Anticommuting sets for the cluster model in a field on a pentagon

Each site has a spin ½ with Pauli matrices X, Y, Z, and a string is a product of these. Enclose the lowest eigenvalue E₀ of
  (a) H = −3X₁Z₂Z₅ − 3Z₁X₂Z₃ − 3Z₂X₃Z₄ − 3Z₃X₄Z₅ − 3Z₁Z₄X₅ − X₁ − X₂ − X₃ − X₄ − X₅
  (b) H = −X₁Z₂Z₅ − Z₁X₂Z₃ − Z₂X₃Z₄ − Z₃X₄Z₅ − Z₁Z₄X₅ − Y₁ − Y₂ − Y₃ − Y₄ − Y₅
  (c) H = −2X₁Z₂Z₅ − 2Z₁X₂Z₃ − 2Z₂X₃Z₄ − 2Z₃X₄Z₅ − 2Z₁Z₄X₅ − X₁ − 3X₂ − 3X₃ − X₄ − X₅

Bounds are rounded outwards (lower ones down, upper ones up). Percentages come from the rounded numbers as printed.

(a) Giving each term its own lowest eigenvalue, E₀ ≥ −20. These terms anticommute:
  X₁Z₂Z₅ with X₂, X₅
  Z₁X₂Z₃ with X₁, X₃
  Z₂X₃Z₄ with X₂, X₄
  Z₃X₄Z₅ with X₃, X₅
  Z₁Z₄X₅ with X₁, X₄
A sum Σ aP of mutually anticommuting strings squares to Σ a², so it is at least −√(Σ a²). Splitting the terms into such groups,
  −X₁ − 3Z₁X₂Z₃ ≥ −√(1 + 9) = −√10
  −X₂ − 3Z₂X₃Z₄ ≥ −√(1 + 9) = −√10
  −X₃ − 3Z₃X₄Z₅ ≥ −√(1 + 9) = −√10
  −X₄ − 3Z₁Z₄X₅ ≥ −√(1 + 9) = −√10
  −X₅ − 3X₁Z₂Z₅ ≥ −√(1 + 9) = −√10
and E₀ ≥ −5√10 ≥ −15.8114.

For an upper bound, take the state with Z₁X₂Z₃ = Z₂X₃Z₄ = Z₁Z₄X₅ = X₁Z₂Z₅ = Z₃X₄Z₅ = 1. Only products of the fixed strings have nonzero means, so ⟨X₁⟩ = ⟨X₂⟩ = ⟨X₃⟩ = ⟨X₄⟩ = ⟨X₅⟩ = 0. This gives ⟨H⟩ = −3 − 3 − 3 − 3 − 3 = −15.

Hence −15.8114 ≤ E₀ ≤ −15, a gap of 5.4% of the trial energy's depth below the spectrum's mean (at 0). Numerically (uncertified) E₀ ≈ −15.4164, so the upper bound has 51% of the slack.

(b) Term by term, E₀ ≥ −10. These terms anticommute:
  X₁Z₂Z₅ with Y₁, Y₂, Y₅
  Z₁X₂Z₃ with Y₁, Y₂, Y₃
  Z₂X₃Z₄ with Y₂, Y₃, Y₄
  Z₃X₄Z₅ with Y₃, Y₄, Y₅
  Z₁Z₄X₅ with Y₁, Y₄, Y₅
Grouping the terms,
  −Y₁ − Z₁X₂Z₃ ≥ −√(1 + 1) = −√2
  −Y₂ − Z₂X₃Z₄ ≥ −√(1 + 1) = −√2
  −Y₃ − Z₃X₄Z₅ ≥ −√(1 + 1) = −√2
  −Y₄ − Z₁Z₄X₅ ≥ −√(1 + 1) = −√2
  −X₁Z₂Z₅ − Y₅ ≥ −√(1 + 1) = −√2
and E₀ ≥ −5√2 ≥ −7.0711.

For an upper bound, start from the state with Z₁X₂Z₃ = Z₂X₃Z₄ = Z₁Z₄X₅ = X₁Z₂Z₅ = Z₃X₄Z₅ = 1. With c = cos θ and s = sin θ, U = exp(iθG/2) has U†PU = cP + i·sPG if P anticommutes with G. Apply U in turn for
  G = X₁Z₄X₅, c₁ = 24/25, s₁ = 7/25
  G = Z₃X₄X₅, c₂ = 24/25, s₂ = 7/25
  G = Z₂X₃X₄, c₃ = 24/25, s₃ = 7/25
  G = X₂X₃Z₄, c₄ = 24/25, s₄ = 7/25
Only products of the fixed strings have nonzero means in the starting state, so ⟨X₁Z₂Z₅⟩ = c₁c₂c₄ = 13824/15625, ⟨Z₁X₂Z₃⟩ = c₁c₄ = 576/625, ⟨Z₂X₃Z₄⟩ = c₃c₄ = 576/625, ⟨Z₃X₄Z₅⟩ = c₂c₃ = 576/625, ⟨Z₁Z₄X₅⟩ = c₁c₂c₃ = 13824/15625, ⟨Y₁⟩ = s₁ = 7/25, ⟨Y₂⟩ = c₃s₄ = 168/625, ⟨Y₃⟩ = 0, ⟨Y₄⟩ = s₃c₄ = 168/625, ⟨Y₅⟩ = s₂ = 7/25. This gives ⟨H⟩ = −13824/15625 − 576/625 − 576/625 − 576/625 − 13824/15625 − 7/25 − 168/625 − 168/625 − 7/25 ≤ −5.6318.

Hence −7.0711 ≤ E₀ ≤ −5.6318, a gap of 26% of the trial energy's depth below the spectrum's mean (at 0). Numerically E₀ ≈ −6.0842, so the lower bound has 69% of the slack.

(c) Term by term, E₀ ≥ −19. These terms anticommute:
  X₁Z₂Z₅ with X₂, X₅
  Z₁X₂Z₃ with X₁, X₃
  Z₂X₃Z₄ with X₂, X₄
  Z₃X₄Z₅ with X₃, X₅
  Z₁Z₄X₅ with X₁, X₄
Grouping the terms,
  −X₁ − 2Z₁X₂Z₃ ≥ −√(1 + 4) = −√5
  −3X₂ − 2Z₂X₃Z₄ ≥ −√(9 + 4) = −√13
  −3X₃ − 2Z₃X₄Z₅ ≥ −√(9 + 4) = −√13
  −X₄ − 2Z₁Z₄X₅ ≥ −√(1 + 4) = −√5
  −X₅ − 2X₁Z₂Z₅ ≥ −√(1 + 4) = −√5
and E₀ ≥ −3√5 − 2√13 ≥ −13.9194.

Putting a = ⟨P⟩ gives Σ⟨P⟩² ≤ 1 on any such set. These inequalities can be added with weights, even where the sets overlap. The weighted sets
  4 × {Z₁X₂Z₃, X₃}
  4 × {Z₂X₃Z₄, X₂}
  2 × {Z₁Z₄X₅, X₁}
  2 × {Z₁Z₄X₅, X₄}
  3 × {X₁Z₂Z₅, X₂}
  1 × {X₁Z₂Z₅, X₅}
  3 × {Z₃X₄Z₅, X₃}
  1 × {Z₃X₄Z₅, X₅}
add up to 4⟨X₁Z₂Z₅⟩² + 4⟨Z₁X₂Z₃⟩² + 4⟨Z₂X₃Z₄⟩² + 4⟨Z₃X₄Z₅⟩² + 4⟨Z₁Z₄X₅⟩² + 2⟨X₁⟩² + 7⟨X₂⟩² + 7⟨X₃⟩² + 2⟨X₄⟩² + 2⟨X₅⟩² ≤ 20. By Cauchy–Schwarz, with each squared coupling divided by its coefficient in that sum,
  ⟨H⟩² ≤ 20·(4/4 + 4/4 + 4/4 + 4/4 + 4/4 + 1/2 + 9/7 + 9/7 + 1/2 + 1/2) = 1270/7,
so E₀ ≥ −13.4696.

For an upper bound, start from the state with Z₁X₂Z₃ = Z₂X₃Z₄ = Z₁Z₄X₅ = X₁Z₂Z₅ = Z₃X₄Z₅ = 1. Apply U in turn for
  G = X₁Y₂Z₅, c₁ = 4/5, s₁ = −3/5
  G = Z₁X₂Y₃, c₂ = 4/5, s₂ = −3/5
  G = Y₁Z₄X₅, c₃ = 24/25, s₃ = −7/25
  G = Z₁Y₄X₅, c₄ = 24/25, s₄ = −7/25
Then ⟨X₁Z₂Z₅⟩ = c₁ = 4/5, ⟨Z₁X₂Z₃⟩ = c₂c₃ = 96/125, ⟨Z₂X₃Z₄⟩ = c₁c₄ = 96/125, ⟨Z₃X₄Z₅⟩ = c₂ = 4/5, ⟨Z₁Z₄X₅⟩ = c₃c₄ = 576/625, ⟨X₁⟩ = −s₃c₄ = 168/625, ⟨X₂⟩ = −s₁ = 3/5, ⟨X₃⟩ = −s₂ = 3/5, ⟨X₄⟩ = −c₃s₄ = 168/625, ⟨X₅⟩ = 0. This gives ⟨H⟩ = −2·(4/5) − 2·(96/125) − 2·(96/125) − 2·(4/5) − 2·(576/625) − 168/625 − 3·(3/5) − 3·(3/5) − 168/625 = −12.2528.

Hence −13.4696 ≤ E₀ ≤ −12.2528, a gap of 9.9% of the trial energy's depth below the spectrum's mean (at 0). Numerically E₀ ≈ −12.3924, so the lower bound has 89% of the slack. In the numerical ground state the sets have Σ⟨P⟩² ≈ 0.97, 0.97, 0.94, 0.94, 0.95, 0.66, 0.95, 0.66. Equality in the bound would need, among other things, ⟨X₁⟩ ≈ 0.74, ⟨X₄⟩ ≈ 0.74 and ⟨X₅⟩ ≈ 0.74, where that state has 0.21, 0.21 and 0.28.